Choosing N-representability conditions beyond P, Q and G: the valence electrons of NF⁻ at 1.75 Å

NF⁻, with its nuclei 1.75 Å apart along z. We keep 13 electrons in 8 localized ROHF/cc-pVTZ orbitals of the doublet, and freeze the other 4. Filled in the mean field: 1 = s(F), 2 = σ(N–F), 3 = s(N), 4 = py(F), 5 = px(F), 6 = px(N). Half filled: 7 = py(N). Empty: 8 = σ*(N–F).

H = Σ h_pq E_pq + ½ Σ (pq|rs)(E_pq E_rs − δ_qr E_ps), where E_pq = a_p†a_q + b_p†b_q, and a and b annihilate up and down electrons. Our bounds are for this finite model, defined by these rounded integrals, with h_pq = h_qp, (pq|rs) = (qp|rs) = (rs|pq) and all others zero. Repulsion integrals under 6 were replaced by their mean field. All energies are in millihartree.
h11 = −7649, h22 = −7105, h33 = −5362, h44 = −6919, h55 = −6962, h66 = −4844, h77 = −4938, h88 = −5645, h12 = −479, h13 = 11, h18 = 139, h23 = −188, h28 = 718, h38 = −466, h47 = 235, h56 = 5
(11|11) = 943, (11|22) = 709, (11|33) = 255, (11|44) = 830, (11|55) = 842, (11|66) = 258, (11|77) = 268, (11|88) = 400, (22|22) = 805, (22|33) = 366, (22|44) = 715, (22|55) = 721, (22|66) = 362, (22|77) = 370, (22|88) = 518, (33|33) = 686, (33|44) = 277, (33|55) = 274, (33|66) = 638, (33|77) = 649, (33|88) = 621, (44|44) = 849, (44|55) = 776, (44|66) = 279, (44|77) = 292, (44|88) = 415, (55|55) = 872, (55|66) = 278, (55|77) = 285, (55|88) = 415, (66|66) = 646, (66|77) = 592, (66|88) = 578, (77|77) = 671, (77|88) = 590, (88|88) = 672
(12|12) = 89, (14|14) = 154, (15|15) = 157, (18|18) = 29, (23|23) = 19, (24|24) = 49, (25|25) = 49, (26|26) = 6, (27|27) = 6, (28|28) = 140, (36|36) = 130, (37|37) = 131, (38|38) = 110, (45|45) = 42, (47|47) = 13, (48|48) = 11, (58|58) = 11, (67|67) = 32, (68|68) = 31, (78|78) = 32
(11|12) = −50, (11|13) = 9, (11|18) = 45, (11|28) = −204, (11|38) = 55, (11|47) = −71, (11|56) = −12, (22|12) = 81, (22|18) = −33, (22|23) = 19, (22|28) = −161, (22|38) = 78, (22|47) = −39, (33|12) = 22, (33|13) = −10, (33|18) = −33, (33|28) = 125, (33|38) = −26, (33|47) = 35, (44|12) = 29, (44|28) = −186, (44|38) = 59, (44|47) = −68, (44|56) = −8, (55|12) = 29, (55|28) = −191, (55|38) = 59, (55|47) = −60, (55|56) = −10, (66|12) = 22, (66|13) = −11, (66|18) = −31, (66|23) = 11, (66|28) = 109, (66|38) = 7, (66|47) = 30, (77|12) = 22, (77|13) = −11, (77|18) = −31, (77|23) = 11, (77|28) = 109, (77|38) = 8, (77|47) = 36, (88|12) = 36, (88|13) = −10, (88|18) = −37, (88|23) = 20, (88|28) = 69, (88|38) = 35, (88|47) = 15
(12|13) = −7, (12|18) = −49, (12|28) = −15, (12|38) = 9, (14|17) = −21, (14|24) = 39, (14|37) = 8, (14|48) = −13, (15|25) = 38, (15|36) = 9, (15|58) = −13, (18|28) = −6, (23|28) = 12, (23|38) = 42, (24|37) = 10, (24|48) = −20, (24|78) = 8, (25|36) = 9, (25|58) = −21, (26|36) = 6, (26|68) = 13, (27|78) = 12, (28|38) = −7, (28|47) = 34, (34|37) = 12, (36|68) = 13, (37|78) = 13

How cheaply can we bound the energy E of the lowest doublet to within 0.15? The variational 2-RDM (two-electron reduced density matrix) lower bound, or bootstrap, is a semidefinite program. Its unknowns are the one- and two-body moments (expectation values), and it minimizes ⟨H⟩ under conditions that the true state meets. The moments that it finds, the minimizer, need not be those of any state. They can be taken real, and averaged over spin rotations and the changes of orbitals' signs that leave H unchanged. For an open shell, averaging over rotations makes the program smaller but the bound weaker. We start with the sum rules ⟨N⟩ = 13, ⟨E_pq N⟩ = 13⟨E_pq⟩ and ⟨S²⟩ = ¾, and with ⟨O†O⟩ ≥ 0 for every O that removes two electrons (the P condition), adds two (Q) or moves one (G). At each step we try further conditions, going on to larger ones, up to a limit, if none gains much. We shortlist them by their results, and from that list keep the cheapest that meets the target, or else the cheapest that gains at least two thirds as much as the best.

For orbital 1, say, α1 = a1†a1, β1 = b1†b1, α1′ = 1 − α1, n1 = E11, m1 = 2 − n1, q1 = n1 − 1, S1 is its spin, and z1 and s1 project on zero and single occupation. A configuration lists the number of electrons in each orbital. The upper bound comes from a trial state, here the lowest doublet eigenvector, at −44189.198. Its main configurations, with their weights rounded down, are 22222210 96.7%, 20222212 1.3%, 22022212 0.54%, 21222211 0.49%, 22222012 0.36%, 21212221 0.16%. Numbers are computed in floating point unless they are called proved. Proved bounds are rounded outwards. Unproved energies and gains can be off by 1 in their last digit, as we round them so that they add up. Working uses the printed numbers, an expectation value given without working uses the unrounded moments, and a 0 may be a small number rounded.

Step 1. P, Q and G give −44191.705, which leaves a gap of 2.507. We show a few of the moments, rounded, in units of 10⁻⁴. We mostly pick ones that differ a lot from the trial state's, or that a test below depends on.
moment | meaning | trial state | minimizer
q7 | excess electrons in py(N) | 25 | 139
s7 | py(N) singly occupied | 9975 | 9856
z3 | s(N) empty | 55 | 67
S3·S6 | spin correlation of s(N) and px(N) | 0 | 7
S3·S7 | spin correlation of s(N) and py(N) | 0 | 21
E82 | an electron from σ(N–F) to σ*(N–F) | 680 | 715
E83² | a pair from s(N) to σ*(N–F) | −1453 | −1578
Against the trial state, the minimizer changes the terms of H that move no electrons by +2.71. Among the others, it saves most on moving an electron from σ(N–F) to σ*(N–F) (−1.83), then a pair from s(N) to σ*(N–F) (−1.38), then a pair from px(N) to σ*(N–F) (−0.81).

Erdahl's T1 condition is ⟨O†O + OO†⟩ ≥ 0 for any sum O of products of three annihilators. The three-body terms cancel. T2 is like T1, but for products of a creator followed by two annihilators. The negative eigenvalues of the whole T1 matrix, over spin orbitals, add up to −116 in those units, with most weight on products of the orbitals 288 (50%), 278 (15%), 388 (12%) and 378 (7%). Those of T2 add up to −1803, led by 8†78 (11%), 8†28 (7%), 2†27 (5%) and 7†28 (5%).

To find the numbered tests, we scan thousands of simple inequalities at the minimizer, and pick a few that it breaks, favouring short ones with a large estimated gain.

(1) While s(N) holds one electron, the other orbitals have spin 0 or 1, to make ½ in all. Then S3·S = ½(S² + S3² − (S − S3)²) is ¾ or −¼. So S3·S ≤ ¾ s3.
⟨S3·S⟩ = ⟨¾ s3 + S1·S3 + S2·S3 + S3·S4 + S3·S5 + S3·S6 + S3·S7 + S3·S8⟩ = ¾(14) + 0 + (−12) + 0 + 0 + 7 + 21 + 0 = 26.5
⟨¾ s3 − S3·S⟩ = ¾(14) − 26.5 = −16, which is impossible. The trial state gives 10.2. Mixing in 16/26.2 ≈ 61% of the trial state would repair it, so alone it can close at most that much of the gap.

(2) The spin of py(N) can couple to s(N) only while that holds one electron, and S3·S7 is −¾ in a singlet and ¼ in a triplet. So S3·S7 ≤ ¼ s3.
⟨¼ s3 − S3·S7⟩ = ¼(14) − 21 = −17.5, which is impossible. The trial state gives 4.7.

Braces limit O to some orbitals. Three sets in braces give the orbitals for each of O's three factors. Doublet or quartet limits O to that spin.
A condition's cost is its number of Lagrange multipliers: one for an equation or inequality, and r(r + 1)/2 for each spin block with r rows, which makes 6304 for P, Q and G. Its least eigenvalue is that of its matrix at the current minimizer, in the moments' units, with a row for each distinct product of operators. Its gain is the rise in the bound when we add it and solve again.
To search for good orbitals for a type of condition, we estimate the gains of many choices, solve with up to three of the most promising, and list the best. Other candidates may just take the orbitals of a numbered test. In all we solve with 12 conditions, and list 8.
condition | cost | least eigenvalue | gain
(1) alone | 1 | – | 0.070
(1) for every choice of orbitals | 8 | – | 0.172
T1 on {1,2,3} | 37 | 9689 | 0.000
(2) for every choice of orbitals | 56 | – | 0.425
T1 on {7}{2,7,8}{1,2,3,8} | 151 | −9.0 | 0.014
doublet T2 on {2,3,8}†{7}{2,3,8} | 171 | −89 | 0.786
T2 on {2,3,8}†{7}{2,3,8} | 216 | −89 | 1.035
T2 on {2,7,8} | 423 | −87 | 0.432
We keep doublet T2 on {2,3,8}†{7}{2,3,8}, and the gap falls to 1.721.

Step 2.
moment | meaning | trial state | minimizer
q7 | excess electrons in py(N) | 25 | 274
s7 | py(N) singly occupied | 9975 | 9725
m3m6 | holes in s(N) times holes in px(N) | 0 | 84
S3·S6 | spin correlation of s(N) and px(N) | 0 | 20
E82 | an electron from σ(N–F) to σ*(N–F) | 680 | 718

The negative eigenvalues of T1 add up to −82, led by 288 (65%), 388 (17%), 488 (9%) and 188 (2%). Those of T2 add up to −1087, led by 2†27 (6%), 2†28 (6%), 6†38 (6%) and 3†36 (5%).

(3) An orbital that is empty or doubly occupied acts as a spin ½ (Anderson's pseudospin), which adding a pair flips. W = ¼[(n3 − 1)(n6 − 1) + (E36² + E63²)] is a product of the pseudospins of s(N) and px(N). It is ¼ or −¾ if neither is singly occupied, and otherwise 0. So W ≤ ¼(1 − s6).
⟨¼(1 − s6) − W⟩ = ⟨¼ m3 + ½ z6 − ¼ m3m6 − ½ E63²⟩ = ¼(137) + ½(47) − ¼(84) − ½(100) = −13.25, which is impossible. The trial state gives 5.3.

(4) W = S2·S3 − 3 S3·S6 vanishes unless s(N) has an unpaired electron. If only orbital 2 has one too, W ≥ −¾, and if only 6 has, W ≥ −¾. If both have, W is −½ in the quartet and ½ ± ½√13 in the doublets. So, rounding down, W ≥ −(11/8) s3.
⟨(11/8) s3 + S2·S3 − 3 S3·S6⟩ = (11/8)(18) + (−10) − 3(20) ≈ −45, which is impossible. The trial state gives 13.9. So alone it can close at most 45/58.9 ≈ 76% of the gap.

(5) While px(N) holds one electron, the other orbitals have spin 0 or 1, to make ½ in all. Then S6·S = ½(S² + S6² − (S − S6)²) is ¾ or −¼. So S6·S ≤ ¾ s6.
⟨S6·S⟩ = ⟨¾ s6 + S1·S6 + S2·S6 + S3·S6 + S4·S6 + S5·S6 + S6·S7 + S6·S8⟩ = ¾(239) + 0 + (−7) + 20 + 0 + (−1) + 15 + 20 ≈ 226
⟨¾ s6 − S6·S⟩ = ¾(239) − 226 ≈ −47, which is impossible. The trial state gives 0.6.

We can ask that a few orbitals have a positive reduced density matrix, with only the electron numbers and spins that the other orbitals can complete. Its higher moments are new unknowns, shared with any other condition on those orbitals. A density matrix has a row for each allowed state. Higher moments are chosen to make the least eigenvalue as large as possible, even where kept conditions share them.
We solve with 20 conditions, and list 12. From a long list like this one we also drop some at random, but never the best of all.
condition | cost | least eigenvalue | gain
(5) alone | 1 | – | 0.174
(4) alone | 1 | – | 0.162
(5) for every choice of orbitals | 8 | – | 0.189
density matrix of {3,6} | 14 | −8.4 | 0.177
T2 on {3,6} | 39 | −20 | 0.138
(3) for every choice of orbitals | 56 | – | 0.058
T2 on {2,3,8}†{7}{2,3,8} | 216 | −17 | 0.249
T1 on {2,3,6,8} | 220 | −15 | 0.043
density matrices of {1,3,6}, {2,3,6}, {3,5,6} and {3,6,8} | 280 | −7.0 | 0.303
(4) for every choice of orbitals | 336 | – | 0.162
doublet T2 on {2,3,6,8}†{3,6}{3,6,8} | 528 | −26 | 0.241
T2 on {2,3,4,8}†{3,8}{2,7,8} | 1200 | −17 | 0.420
We keep the density matrices of {1,3,6}, {2,3,6}, {3,5,6} and {3,6,8}, and the gap falls to 1.418.

Step 3.
moment | meaning | trial state | minimizer
m6 | holes in px(N) | 73 | 165
z2 | σ(N–F) empty | 133 | 137
S2·S7 | spin correlation of σ(N–F) and py(N) | −29 | −90
E82 | an electron from σ(N–F) to σ*(N–F) | 680 | 728
E86² | a pair from px(N) to σ*(N–F) | −1183 | −1415

The negative eigenvalues of T1 add up to −75, led by 288 (68%), 388 (14%), 488 (10%) and 188 (3%). Those of T2 add up to −748, led by 2†27 (12%), 2†28 (10%), 6†28 (4%) and 4†28 (4%).

(6) The spin of σ(N–F) can't pair fully with py(N) and σ*(N–F) at once. They have spin j ≤ 1, and its product with a spin ½ is at least −(j + 1)/2. So S2·(S7 + S8) ≥ −s2.
⟨s2 + S2·S7 + S2·S8⟩ = 101 + (−90) + (−31) = −20, which is impossible. The trial state gives 25.6. So alone it can close at most 20/45.6 ≈ 44% of the gap.

We solve with 10 conditions, and list 7.
condition | cost | least eigenvalue | gain
(6) alone | 1 | – | 0.059
(6) for every choice of orbitals | 168 | – | 0.059
doublet T2 on {4,7}†{2,3,8}{2,3,8} | 171 | −12 | 0.136
quartet T1 on {1,2,3,4,5,6,7} | 630 | 4846 | 0.000
T1 on {2,3,6,7,8} | 875 | −19 | 0.199
T2 on {2,3,4,8}†{3,8}{2,7,8} | 1200 | −9.8 | 0.210
T2 on {2,3,8}†{4,7}{2,3,7,8} | 1266 | −21 | 0.450
We keep T2 on {2,3,8}†{4,7}{2,3,7,8}, and the gap falls to 0.968.

Step 4.
moment | meaning | trial state | minimizer
m6 | holes in px(N) | 73 | 204
s7 | py(N) singly occupied | 9975 | 9865
S2·S6 | spin correlation of σ(N–F) and px(N) | 0 | −17
S2·S7 | spin correlation of σ(N–F) and py(N) | −29 | −51
E82 | an electron from σ(N–F) to σ*(N–F) | 680 | 717
Against the trial state, the minimizer changes the terms of H that move no electrons by +2.09. Among the others, it saves most on moving an electron from σ(N–F) to σ*(N–F) (−1.28), then a pair from px(N) to σ*(N–F) (−0.59), then a pair from σ(N–F) to σ*(N–F) (−0.45).

The negative eigenvalues of T1 add up to −66, led by 288 (70%), 388 (13%), 488 (8%) and 188 (3%). Those of T2 add up to −464, led by 6†28 (13%), 2†28 (11%), 3†28 (6%) and 2†27 (5%).

(7) While σ(N–F) holds one electron, the other orbitals have spin 0 or 1, to make ½ in all. Then S2·S = ½(S² + S2² − (S − S2)²) is ¾ or −¼. So S2·S ≥ −¼ s2.
⟨S2·S⟩ = ⟨¾ s2 + S1·S2 + S2·S3 + S2·S4 + S2·S5 + S2·S6 + S2·S7 + S2·S8⟩ = ¾(100) + (−7) + (−10) + (−1) + 0 + (−17) + (−51) + (−32) = −43
⟨¼ s2 + S2·S⟩ = ¼(100) + (−43) = −18, which is impossible. The trial state gives 8.5. So alone it can close at most 18/26.5 ≈ 68% of the gap.

T2′ extends T2 by letting each of its two squares add its own single annihilators, on any of the same orbitals, to O.
We solve with 17 conditions, and list 11.
condition | cost | least eigenvalue | gain
(7) alone | 1 | – | 0.029
(7) for every choice of orbitals | 8 | – | 0.029
T2 on {2,6,8} | 423 | −8.7 | 0.051
T2′ on {2,6,8} | 606 | −8.7 | 0.051
T1 on {2,3,6,7,8} | 875 | −17 | 0.194
doublet T2 on {2,3,4,8}†{2,3}{2,3,7,8} | 1176 | −7.9 | 0.141
T2 on {2,3,4,8}†{3,8}{2,7,8} | 1200 | −8.3 | 0.138
T1 on {1,2,3,6,7,8} | 2695 | −23 | 0.345
quartet T2 on {1,2,3,7,8}†{1,3,4,7,8}{2,3,4,7,8} | 2850 | −4.3 | 0.100
T2′ on {2,3,6,8} | 2928 | −13 | 0.261
doublet T2 on {2,3,4,6,8}†{2,3,6}{2,7,8} | 3655 | −10 | 0.198
We keep T1 on {1,2,3,6,7,8}, and the gap falls to 0.623.

Step 5.
moment | meaning | trial state | minimizer
m6 | holes in px(N) | 73 | 154
q7 | excess electrons in py(N) | 25 | 80
s7 | py(N) singly occupied | 9975 | 9911
E82 | an electron from σ(N–F) to σ*(N–F) | 680 | 708
E86² | a pair from px(N) to σ*(N–F) | −1183 | −1317

The negative eigenvalues of T1 add up to −14, led by 288 (91%), 188 (3%), 277 (2%) and 778 (1%). Those of T2 add up to −380, led by 2†28 (11%), 6†28 (6%), 2†27 (6%) and 3†28 (5%).

We solve with 18 conditions, and list 11.
condition | cost | least eigenvalue | gain
density matrix of {2,3,7,8} | 297 | −1.5 | 0.399
T1 on {1,2,3,5,6,8} | 2695 | −2.7 | 0.014
doublet T2 on {2,3,4,6,8}†{2,7}{2,3,6,8} | 2850 | −10 | 0.066
T2′ on {2,3,7,8} | 2928 | −3.3 | 0.069
T1 on {1,2,3,8}{1,2,3,5,6,7}{2,3,5,6,7,8} | 6055 | −3.1 | 0.038
T1 on {1,2,3,5,6,7,8} | 6958 | −3.1 | 0.038
doublet T2 on {2,3,4,6,8}†{2,3,6,8}{2,3,6,7,8} | 7260 | −10 | 0.177
T2′ on {2,3,4,6,8}†{2,7,8}{2,3,6,8} | 7363 | −10 | 0.163
doublet T2 on {1,2,3,4,7,8}†{1,2,3,8}{2,3,4,7} | 14196 | −8.4 | 0.268
all of T1 | 15792 | −7.0 | 0.057
T2 on {2,3,4,6,8}†{2,3,7,8}{1,3,4,6,8} | 19945 | −8.5 | 0.179
We keep the density matrix of {2,3,7,8}, and the gap falls to 0.224.

Step 6. The unit is now 10⁻⁵.
moment | meaning | trial state | minimizer
q7 | excess electrons in py(N) | 251 | 823
s7 | py(N) singly occupied | 99749 | 99148
m6q7 | holes in px(N) times excess electrons in py(N) | 5 | 603
S6·S7 | spin correlation of px(N) and py(N) | 0 | 172
E82 | an electron from σ(N–F) to σ*(N–F) | 6800 | 6902

The negative eigenvalues of T1 add up to −66, led by 288 (86%), 388 (4%), 778 (3%) and 188 (3%). Those of T2 add up to −1275, led by 3†67 (7%), 2†28 (6%), 6†67 (5%) and 4†67 (5%).

(8) X = α7 + α8 − α2′ − α3′ − β6′ takes integer values, so X(X − 1) ≥ 0.
⟨½X(X − 1)⟩ = ⟨α2′ + α3′ + β6′ + α2′α3′ + α2′β6′ − α2′α7 − α2′α8 + α3′β6′ − α3′α7 − α3′α8 − β6′α7 − β6′α8 + α7α8⟩ = 1790 + 633 + 646 + 1 + 40 − 1076 − 1734 + 1 − 322 − 623 − 531 − 422 + 1575 = −22, which is impossible. The trial state gives 47. So alone it can close at most 22/69 ≈ 32% of the gap.

condition | cost | least eigenvalue | gain
(8) alone | 1 | – | 0.010
doublet T2 on {1,2,3,4,7,8}†{1,2,3,8}{2,3,4,7} | 14196 | −14 | 0.035
quartet T2 on {1,2,3,6,7,8}†{1,3,4,5,6,7,8}{2,3,4,5,6,7,8} | 14196 | −21 | 0.059
all of T1 | 15792 | −33 | 0.023
doublet T2 on {2,3,4,6,7,8}†{2,6,7,8}{2,3,5,7,8} | 17391 | −73 | 0.063
T2 on {2,3,4,6,7,8}†{2,6,7,8}{2,3,5,7,8} | 20961 | −73 | 0.064
We keep quartet T2 on {1,2,3,6,7,8}†{1,3,4,5,6,7,8}{2,3,4,5,6,7,8}, and the gap falls to 0.165.

Step 7.
moment | meaning | trial state | minimizer
q7 | excess electrons in py(N) | 251 | 775
s7 | py(N) singly occupied | 99749 | 99203
S5·S7 | spin correlation of px(F) and py(N) | 0 | 1
S6·S7 | spin correlation of px(N) and py(N) | 0 | 142
E82 | an electron from σ(N–F) to σ*(N–F) | 6800 | 6865
Against the trial state, the minimizer changes the terms of H that move no electrons by +0.495. Among the others, it saves most on moving an electron from σ(N–F) to σ*(N–F) (−0.183), then a pair from px(N) to σ*(N–F) (−0.173), then an electron from px(F) to px(N) (−0.103).

The negative eigenvalues of T2 add up to −1066, led by 6†67 (6%), 2†28 (6%), 3†67 (6%) and 4†67 (5%).

(9) Let T = S5 + S6, the spin of px(F) and px(N), and R = S − T. They must couple to spin ½, so T·S = ½(S² + T² − R²) is 0 if T² = 0, and otherwise has these ranges: T² = ¾, −¼ to ¾; T² = 2, −½ to 1. So T² − T·S ≥ 0.
⟨T·R⟩ = ⟨S1·S5 + S2·S5 + S3·S5 + S4·S5 + S5·S7 + S5·S8 + S1·S6 + S2·S6 + S3·S6 + S4·S6 + S6·S7 + S6·S8⟩ = 0 + 0 + 0 + 0 + 1 + (−2) + (−3) + (−54) + 0 + 0 + 142 + (−1) = 83
With T·S = T² + T·R, ⟨T² − T·S⟩ = ⟨−T·R⟩ = −83, which is impossible. The trial state gives 0.

condition | cost | least eigenvalue | gain
(9) for every choice of orbitals | 28 | – | 0.025
T2 on {2,3,4,5,6,7,8}†{2,3,7,8}{3,6,7,8} | 15526 | −45 | 0.043
T2 on {2,3,4,6,7,8}†{2,6,7,8}{2,3,5,7,8} | 20961 | −46 | 0.051
T2 on {2,4,5,6,7,8} | 27531 | −49 | 0.071
T2′ on {1,2,3,6,7,8} | 30201 | −84 | 0.082
We keep (9) for every choice of orbitals, and the gap falls to 0.140.

These seven additions cost 18933, and meet the target. Leaving out each addition in turn would lose 0.000, 0.001, 0.002, 0.020, 0.271, 0.027 and 0.025. So T2 on {2,3,8}†{4,7}{2,3,7,8}, the costliest that the target can spare, could now be dropped, which would save 1266 and leave a gap of 0.142. For comparison, P, Q and G would leave 2.120 with all of T1 at a cost of 15792, or 0.021 with all of T2′ at a cost of 164856.

For the member of the multiplet with Sz = S, which S₊ annihilates, instead of the average over rotations, P, Q and G alone would cost 18200 and leave an energy gap of 0.101.

For the conditions that we kept, the Lagrange multipliers write H as a constant plus terms with nonnegative expectation values (a sum-of-squares certificate, too long to print). Rounding them and the trial state, checking in exact arithmetic and rounding the result outwards proves −44189.339 ≤ E ≤ −44189.198.
Evaluating the certificate in the trial state shows where the remaining gap is, rounded so as to add up: 0.033 in Q, 0.048 in G, 0.004 in T2 on {2,3,8}†{4,7}{2,3,7,8}, 0.027 in T1 on {1,2,3,6,7,8}, 0.011 in the density matrix of {2,3,7,8} and 0.017 in quartet T2 on {1,2,3,6,7,8}†{1,3,4,5,6,7,8}{2,3,4,5,6,7,8}. The other conditions have under 0.001 each.